The band edge of a layered potential

(a) A particle on the line has H = −d²/dx² + V (ħ²/2m = 1). V is periodic, and each period has layers of widths w = (1/2, 1/2, 1/4, 1/2, 1/2) and heights h = (0, 2, 0, 10, 3). Enclose the bottom E₀ of the spectrum.
(b) As in (a), with h = (0, 2, 0, 10, 8).

Bounds are rounded outwards (lower ones down, upper ones up), the free gap is rounded down, and the rank-one test's sum is rounded up. Percentages come from the rounded numbers as printed.

(a) The bottom belongs to a periodic function, and H ≥ V + W′ − W² for any W. The mean of V is μ = (1 + 5 + 3/2)/(9/4) = 10/3, an upper bound. With W′ = μ − V, W passes the interfaces at 0, 5/3, 7/3, 19/6, −1/6, 0 plus a constant, so centring it gives E₀ ≥ 10/3 − (5/3)² = 5/9 > 0.555.

On one period −d²/dx² ≥ Δ(1 − |1⟩⟨1|), with Δ ≤ 4π²/(Σw)², the free gap, and |1⟩ the normalized constant. By Cauchy–Schwarz, H ≥ E if E < Δ and Σw/(h + Δ − E) ≤ Σw/Δ. Here 64π²/81 > 15/2 = Δ, and E = 17/8 passes the rank-one test: 4/43 + 4/59 + 2/43 + 4/123 + 4/67 ≤ 0.29956 ≤ 3/10. So E₀ ≥ 17/8 = 2.125.

For an upper bound let g be periodic with mean zero and g″ = V − μ, so that ∫Vg = −∫g′². At depth t in each layer, the first-order correction is
  g = 65/288 + 5t/4 − 5t²/3: ∫g′² = 175/864, ∫g² = 4535/55296
  g = 125/288 − 5t/12 − 2t²/3: ∫g′² = 259/864, ∫g² = 12043/276480
  g = 17/288 − 13t/12 − 5t²/3: ∫g′² = 997/1728, ∫g² = 667/110592
  g = −91/288 − 23t/12 + 10t²/3: ∫g′² = 427/864, ∫g² = 7543/55296
  g = −127/288 + 17t/12 − t²/6: ∫g′² = 769/864, ∫g² = 6523/276480
In all ∫g′² = 473/192, ∫g² = 53749/184320 and ∫(V − μ)g² = 7603/13824. So 1 + (3/4)g gives E₀ ≤ 10/3 + (−2365/1024 + 7603/24576)/(9/4 + 53749/327680) < 2.505.

So 2.125 ≤ E₀ ≤ 2.505, a gap of 45% of the depth below V's mean (0.838). Numerically (uncertified) E₀ ≈ 2.4954. On the same scale the lower bounds 0.555 and 2.125 miss it by 232% and 44%, and the upper bounds 3.334 and 2.505 by 100% and 1.1%.

(b) The mean of V is μ = (1 + 5 + 4)/(9/4) = 40/9, an upper bound. With W′ = μ − V, W passes the interfaces at 0, 20/9, 31/9, 41/9, 16/9, 0 plus a constant, so centring it gives E₀ ≥ 40/9 − (41/18)² = −241/324 > −0.744, no better than min V.

Here 64π²/81 > 15/2 = Δ, and E = 13/5 passes the rank-one test: 5/49 + 5/69 + 5/98 + 5/149 + 5/129 ≤ 0.2979 ≤ 3/10. So E₀ ≥ 13/5 = 2.6.

At depth t in each layer, the first-order correction is
  g = 5/216 + 20t/9 − 20t²/9: ∫g′² = 200/243, ∫g² = 35/384
  g = 125/216 − 11t²/9: ∫g′² = 121/486, ∫g² = 6109/51840
  g = 59/216 − 11t/9 − 20t²/9: ∫g′² = 793/972, ∫g² = 343/62208
  g = −37/216 − 7t/3 + 25t²/9: ∫g′² = 373/486, ∫g² = 1529/10368
  g = −139/216 + 4t/9 + 16t²/9: ∫g′² = 248/243, ∫g² = 14447/155520
In all ∫g′² = 397/108, ∫g² = 47161/103680 and ∫(V − μ)g² = 2519/5832. So 1 + (3/4)g gives E₀ ≤ 40/9 + (−1985/576 + 2519/10368)/(9/4 + 47161/184320) < 3.167.

So 2.600 ≤ E₀ ≤ 3.167, a gap of 44% of the depth below V's mean (1.29). Numerically (uncertified) E₀ ≈ 3.1542. On the same scale the lower bounds −0.744 and 2.600 miss it by 302% and 43%, and the upper bounds 4.445 and 3.167 by 100% and 0.99%.